Bounds on the magnetization curve of the spin-1/2 Heisenberg antiferromagnet on the stacked ruby lattice, J = (1, 1/3, 1)

Spins 1/2 sit on the infinite stacked ruby lattice (identical layers directly above each other). Its 3D cell has six sites (A1 to A6), and A4(0,1,0) is A4 shifted by (0,1,0) cells. Each cell's 18 bonds form three symmetry classes:
class 1, J₁ = 1: A1–A3, A1–A6, A2–A4, A2–A5, A3–A6, A4–A5 (in a layer, making triangles)
class 2, J₂ = 1/3: A1–A2, A1–A4(0,1,0), A2–A3(−1,0,0), A3–A5(0,1,0), A4–A6(−1,0,0), A5–A6 (in a layer, making hexagons)
class 3, J₃ = 1: A1–A1(0,0,1), A2–A2(0,0,1), A3–A3(0,0,1), A4–A4(0,0,1), A5–A5(0,0,1), A6–A6(0,0,1) (between layers, making chains)
H = Σ J Sᵢ·Sⱼ − h Σ Sᶻᵢ counts each bond once, with ħ = 1. Bound the ground-state energy per site e at every h ≥ 0, and the field h* at which all spins become polarized.

Decimal bounds and ranges are rounded outwards (lower ends down, upper ends up). Gaps and the trial energy's size come from the rounded bounds.

Let c₁, c₂, c₃ be the mean of ⟨S·S⟩ over each class, and m that of ⟨Sᶻ⟩. Then e = c₁ + (1/3)c₂ + c₃ − hm. A piece with total spin T has Tᶻ ≤ T, so any rising line under its levels, plotted against T, is an operator inequality in Tᶻ. Averaged over the piece's symmetry copies, it holds for these means in any state. S₁, S₂, … are a piece's spins as listed, and a sum of spins shares its letter with its quantum number.

The bond A1–A3 has levels −3/4, 1/4 at T = 0, 1, so c₁ ≥ max[−3/4, 2m − 3/4].
The bond A1–A2 likewise gives c₂ ≥ max[−3/4, 2m − 3/4].
The bond A1–A1(0,0,1) likewise gives c₃ ≥ max[−3/4, 2m − 3/4].
(a) On the triangle {A1, A3, A6}, T = S₁+S₂+S₃ gives S₁·S₂ + S₁·S₃ + S₂·S₃ = (1/2)T(T+1) − 9/8. Its lowest level for each T is −3/4, 3/4 at T = 1/2, 3/2, and Tᶻ averages to 3m. So
  3c₁ ≥ max[−3/4, (9/2)m − 3/2].
(b) On the four-arm star {A1, A2, A1(0,0,1), A1(0,0,−1), A4(0,1,0)}, K = S₂+S₃+S₄+S₅ and T = S₁+K give S₁·K = (1/2)T(T+1) − (1/2)K(K+1) − 3/8. Its lowest level for each T is −1, −3/2, 1 at T = 1/2, 3/2, 5/2, and Tᶻ averages to 5m. So
  2c₂ + 2c₃ ≥ max[−3/2, (25/2)m − 21/4].
(c) On the 5-site piece {A1, A1(0,0,1), A1(0,0,−1), A3, A6}, K = S₄+S₅, L = S₂+S₃+K and T = S₁+L give 2S₁·L + S₄·S₅ = T(T+1) − L(L+1) + (1/2)K(K+1) − 3/2. Its lowest level for each T is −11/4, −11/4, 9/4 at T = 1/2, 3/2, 5/2, and Tᶻ averages to 5m. So
  5c₁ + 4c₃ ≥ max[−11/4, 25m − 41/4].

Minimizing e under these, with c₁ ≤ 1/4, c₂ ≤ 1/4, c₃ ≤ 1/4 and |m| ≤ 1/2, gives a broken line:
h | optimal c₁, c₂, c₃ | optimal m | e ≥
0 to 1/4 | −1/4, −3/8, −3/8 | 1/6 | −3/4 − (1/6)h
1/4 to 17/6 | −29/124, −11/31, −49/124 | 11/62 | −139/186 − (11/62)h
17/6 to 25/6 | −7/32, −3/8, −3/8 | 3/16 | −23/32 − (3/16)h
above 25/6 | 1/4, 1/4, 1/4 | 1/2 | 7/12 − (1/2)h
As e is concave in h, and its slope is at least −1/2, only the corners need proof, each by a positive combination of the inequalities:
  h = 0: e = (1/6)c₁ + (1/3)(c₂ + c₃) + (1/6)(5c₁ + 4c₃) ≥ −1/24 − 1/4 − 11/24 = −3/4
  h = 1/4: e = (1/12)(2c₁ − 3m) + (1/3)(c₂ + c₃) + (1/6)(5c₁ + 4c₃) ≥ −1/12 − 1/4 − 11/24 = −19/24
  h = 17/6: e = (2/3)(c₃ − 2m) + (1/2)(2c₁ − 3m) + (1/3)(c₂ + c₃) ≥ −1/2 − 1/2 − 1/4 = −5/4
  h = 25/6: e = (1/3)(c₂ − 2m) + (c₃ − 2m) + (1/2)(2c₁ − 3m) ≥ −1/4 − 3/4 − 1/2 = −3/2

Trial states give upper bounds. In the cone state the spins have azimuth 0° at A1, 180° at A2, 120° at A3, 300° at A4, 60° at A5, 240° at A6, advancing by 120°, 240° and 180° per cell along the axes, and one polar angle θ. So e ≤ −(11/24) sin²θ + (7/12) cos²θ − (1/2)h cos θ, which is least at cos θ = (6/25)h, up to 1.
State 1 has all spins up: c₁ = 1/4, c₂ = 1/4, c₃ = 1/4 and m = 1/2, so e ≤ 7/12 − (1/2)h.

The pieces are added one at a time below. Gaps are relative to 0.458, the size of the trial energy at h = 0. The last column is what the inequalities allow once e is at most the trial energy, before that is rounded.
h | e ≥ from bonds | with (a) | with (b) | with (c) | e ≤ | gap | m over its saturated value
0 | −1.750 | −1.250 | −1.000 | −0.750 | −0.458 (cone) | 64% | ≤ 0.50
1 | −1.750 | −1.250 | −1.000 | −0.925 | −0.518 (cone) | 89% | ≤ 0.62
2 | −1.750 | −1.250 | −1.112 | −1.103 | −0.698 (cone) | 88% | ≤ 0.74
3 | −1.750 | −1.306 | −1.282 | −1.282 | −0.998 (cone) | 62% | 0.16 to 0.86
4 | −1.750 | −1.473 | −1.469 | −1.469 | −1.418 (cone) | 11% | 0.33 to 0.98

Above h = 25/6 the lower bound equals the polarized state's energy, so h* ≤ 25/6 < 4.167. The cone is lower than that state up to h = 25/6. So h* = 25/6 exactly.